Lowest level of a nonomino with free, attractive and repulsive walls

· A · B
C D E F
G H I ·

In the union of these 9 unit squares, a particle has the energy ∫|∇ψ|² + ∮αψ², so that ∂ψ/∂n + αψ = 0 on the boundary. Here α = 1 along the left of A; α = −0.5 along the bottom of F; and α = 0 (free, or Neumann) on every other wall. Bound the lowest eigenvalue λ, in the continuum, and decide its sign. Where is the coarse lower bound's slack?

Bounds are rounded outwards (lower ones down, upper ones up). Gaps come from the printed numbers.

A constant ψ gives λ ≤ (1×1 − 0.5×1)/9 = 1/18. Along a straight run of squares, the energy per unit probability is at least the lowest level of an interval with the same length and end coefficients.

direction | runs | length | α at the ends | level ≥
along x | A | 1 | 0, 1 | 0.7401
along x | B | 1 | 0, 0 | 0
along x | CDEF | 4 | 0, 0 | 0
along x | GHI | 3 | 0, 0 | 0
along y | ADH | 3 | 0, 0 | 0
along y | BF | 2 | −0.5, 0 | −0.3599
along y | CG, EI | 2 | 0, 0 | 0

No square's two runs are cheaper than B's, so slicing gives λ ≥ −0.3599.

From above, try a piecewise bilinear ψ with these corner values:

 ·  3  5 11 11
 6  5  7 11 12
 6  7  8 11 17
 7  7  8  9  ·

Summed over A to I, ∫|∇ψ|² = (48 + 4 + 10 + 28 + 76 + 136 + 4 + 6 + 34)/6 = 173/3 and ∫ψ² = (924 + 4558 + 1300 + 1654 + 3118 + 5914 + 1642 + 2028 + 2932)/36 = 12035/18. The integral of ψ² is 199 where α = −0.5 and 49/3 where α = 1. So λ ≤ −459/12035 ≤ −0.03813.

Hersch's method gives each shared edge its own number p, and adds p∫ψ² over that edge to the energy on one side and −p∫ψ² on the other, which changes nothing in total. Each square then separates into intervals with these Robin coefficients at their ends (α at walls), and λ is at least the lowest square's level. The table gives each interval's two coefficients and its ground state, with rounded constants and coordinates measured within the square, and adds up the exact levels, each rounded down.

square | x ends: ground state | y ends: ground state | level ≥
A | (1, 0): cos(0.860(1−x)) | (−0.65, 0): cosh(0.905(1−y)) | 0.7401 − 0.8184 = −0.0783
B | (0, 0): 1 | (−0.08, 0): cosh(0.287(1−y)) | −0.0822
C | (0, 0.01): cos(0.0998x) | (−0.09, 0): cosh(0.305(1−y)) | 0.0099 − 0.0928 = −0.0829
D | (−0.01, −0.49): cosh(0.768x − 0.013) | (−0.02, 0.65): cos(0.712y + 0.028) | −0.5898 + 0.5067 = −0.0831
E | (0.49, −0.54): cosh(0.566x + 1.3) | (0.26, 0): cos(0.489(1−y)) | −0.3199 + 0.2389 = −0.0810
F | (0.54, 0): cos(0.675(1−x)) | (−0.5, 0.08): cosh(0.729(1−y) + 0.11) | 0.4554 − 0.5320 = −0.0766
G | (0, −0.16): cosh(0.411x) | (0, 0.09): cos(0.296y) | −0.1690 + 0.0873 = −0.0817
H | (0.16, −0.22): cosh(0.312x + 0.57) | (0, 0.02): cos(0.141y) | −0.0972 + 0.0198 = −0.0774
I | (0.22, 0): cos(0.453(1−x)) | (0, −0.26): cosh(0.533y) | 0.2047 − 0.2842 = −0.0795

Hence λ ≥ −0.0831, set by D. Subdividing tightens this. Each row below uses the optimal p on its grid for the lower bound, and Rayleigh–Ritz with piecewise biquadratic functions for the upper one. The best trial state's kinetic energy is 0.110. Graded parts grow as 1:3:5:… from both ends.

parts per side | numbers p | functions | lower | upper | gap/kinetic energy | time
1 | 10 | 53 | −0.0797 | −0.0603 | 18% | 7 ms
2 equal | 56 | 177 | −0.0710 | −0.0626 | 7.6% | 20 ms
4 graded | 256 | 641 | −0.0663 | −0.0638 | 2.3% | 30 ms
8 graded | 1088 | 2433 | −0.06473 | −0.06411 | 0.56% | 0.1 s
16 graded | 4480 | 9473 | −0.06431 | −0.06415 | 0.15% | 0.5 s

The attraction pulls λ below zero, which the bilinear trial state is the first to prove.

With undivided squares, the best p makes all 9 levels equal, and their Lagrange multipliers act as probabilities. On the best trial state the 9 inequalities have a total slack of −0.06415 − (−0.0797) ≈ 0.016. The shares, uncertified, are:

square | multiplier | trial probability | slack
F | 30.5% | 27.9% | 33.2%
B | 22.4% | 21.8% | 4.6%
E | 13.4% | 13.1% | 28.4%
I | 9.5% | 10.8% | 19.6%
H | 6.7% | 7.2% | 0.5%
D | 5.5% | 6.0% | 6.3%
G | 5.1% | 5.5% | 0.1%
C | 4.6% | 4.9% | 3.4%
A | 2.3% | 2.8% | 3.9%